A particle on a graph of seven sites and nine bonds with one lead

A particle hops with amplitude −1 along the bonds 1–2, 1–3, 2–4, 2–5, 3–6, 3–7, 4–5, 4–7, 5–6, and along semi-infinite chains: one at site 3. The graph's sites have energies ε, and the chains' sites 0. Is the bottom of the spectrum, E₀, a bound state below the band edge −2?
  (a) ε = (0, 0, 1, 0, 1, 0, 0)
  (b) ε = (−1, −1, 0, 0, 1, 0, −1)
  (c) ε = (0, 0, 1, 0, 0, 0, 0)
  (d) ε = (0, 1, 2, 0, 2, 0, 1)

Bounds are rounded outwards (lower ones down, upper ones up). Percentages come from the rounded numbers as printed.

(a) No hopping is positive, so for any positive ψ, H minus the ratios Hψ/ψ is a sum of squares. The least ratio is therefore a lower bound, even if ψ is not normalizable. Let ψ change by a factor x with each step out along a chain, where the ratio is then −x − 1/x. With x = 6/11 and ψ = (20, 29, 20, 29, 22, 18, 20), Hψ on the graph is
  −29 − 20 = −49, −20 − 29 − 22 = −71, 20 − 20 − 18 − 20 − 120/11 = −538/11, −29 − 22 − 20 = −71, 22 − 29 − 29 − 18 = −54, −20 − 22 = −42, −20 − 29 = −49
The least ratio is −27/11 there and −157/66 outside, so E₀ ≥ −27/11 ≥ −2.4546.

For an upper bound, take x = 1/2 and ψ = (5, 7, 5, 7, 5, 4, 5). A chain at site i has the amplitudes ψᵢx, ψᵢx², …, which add ψᵢ²x²/(1 − x²) to the squared norm and −2ψᵢ²x/(1 − x²) to the energy. Over the chains Σψᵢ² = 25, so ⟨H⟩ = [−2(35 + 25 + 49 + 35 + 20 + 25 + 35 + 35 + 20) + 25 + 25 − 25·(4/3)]/[214 + 25·(1/3)] = −56/23 ≤ −2.4347. As that is below −2, the particle binds.

Hence −2.4546 ≤ E₀ ≤ −2.4347, a gap of 4.6% of the trial state's binding energy (2.4347 − 2 = 0.4347). Numerically (uncertified) E₀ ≈ −2.4371, so the lower bound has 88% of the slack.

(b) With x = 2/5 and ψ = (25, 30, 22, 22, 16, 13, 21), Hψ is
  −25 − 30 − 22 = −77, −30 − 25 − 22 − 16 = −93, −25 − 13 − 21 − 44/5 = −339/5, −30 − 16 − 21 = −67, 16 − 30 − 22 − 13 = −49, −22 − 16 = −38, −21 − 22 − 22 = −65
The least ratio is −31/10 there and −29/10 outside, so E₀ ≥ −31/10 = −3.1.

For an upper bound, take x = 1/3 and ψ = (6, 7, 5, 5, 4, 3, 5). Over the chains Σψᵢ² = 25, so ⟨H⟩ = [−2(42 + 30 + 35 + 28 + 15 + 25 + 20 + 25 + 12) − 36 − 49 + 16 − 25 − 25·(3/4)]/[185 + 25·(1/8)] = −4614/1505 ≤ −3.0657. As that is below −2, the particle binds.

Hence −3.1 ≤ E₀ ≤ −3.0657, a gap of 3.2% of the trial state's binding energy (3.0657 − 2 = 1.0657). Numerically E₀ ≈ −3.0698, so the lower bound has 88% of the slack.

(c) With x = 1/2 and ψ = (13, 21, 13, 21, 21, 13, 13), Hψ is
  −21 − 13 = −34, −13 − 21 − 21 = −55, 13 − 13 − 13 − 13 − 13/2 = −65/2, −21 − 21 − 13 = −55, −21 − 21 − 13 = −55, −13 − 21 = −34, −13 − 21 = −34
The least ratio is −55/21 there and −5/2 outside, so E₀ ≥ −55/21 ≥ −2.6191.

For an upper bound, take x = 1/2 and ψ = (3, 5, 3, 5, 5, 3, 3). Over the chains Σψᵢ² = 9, so ⟨H⟩ = [−2(15 + 9 + 25 + 25 + 9 + 9 + 25 + 15 + 15) + 9 − 9·(4/3)]/[111 + 9·(1/3)] = −99/38 ≤ −2.6052. As that is below −2, the particle binds.

Hence −2.6191 ≤ E₀ ≤ −2.6052, a gap of 2.3% of the trial state's binding energy (2.6052 − 2 = 0.6052). Numerically E₀ ≈ −2.6060, so the lower bound has 94% of the slack.

(d) With x = 1 and ψ = (8, 9, 7, 11, 7, 7, 6), Hψ is
  −9 − 7 = −16, 9 − 8 − 11 − 7 = −17, 14 − 8 − 7 − 6 − 7 = −14, −9 − 7 − 6 = −22, 14 − 9 − 11 − 7 = −13, −7 − 7 = −14, 6 − 7 − 11 = −12
The least ratio is −2 there and −2 outside, so E₀ ≥ −2. So nothing binds below the band. Long waves on a chain approach −2, so E₀ = −2.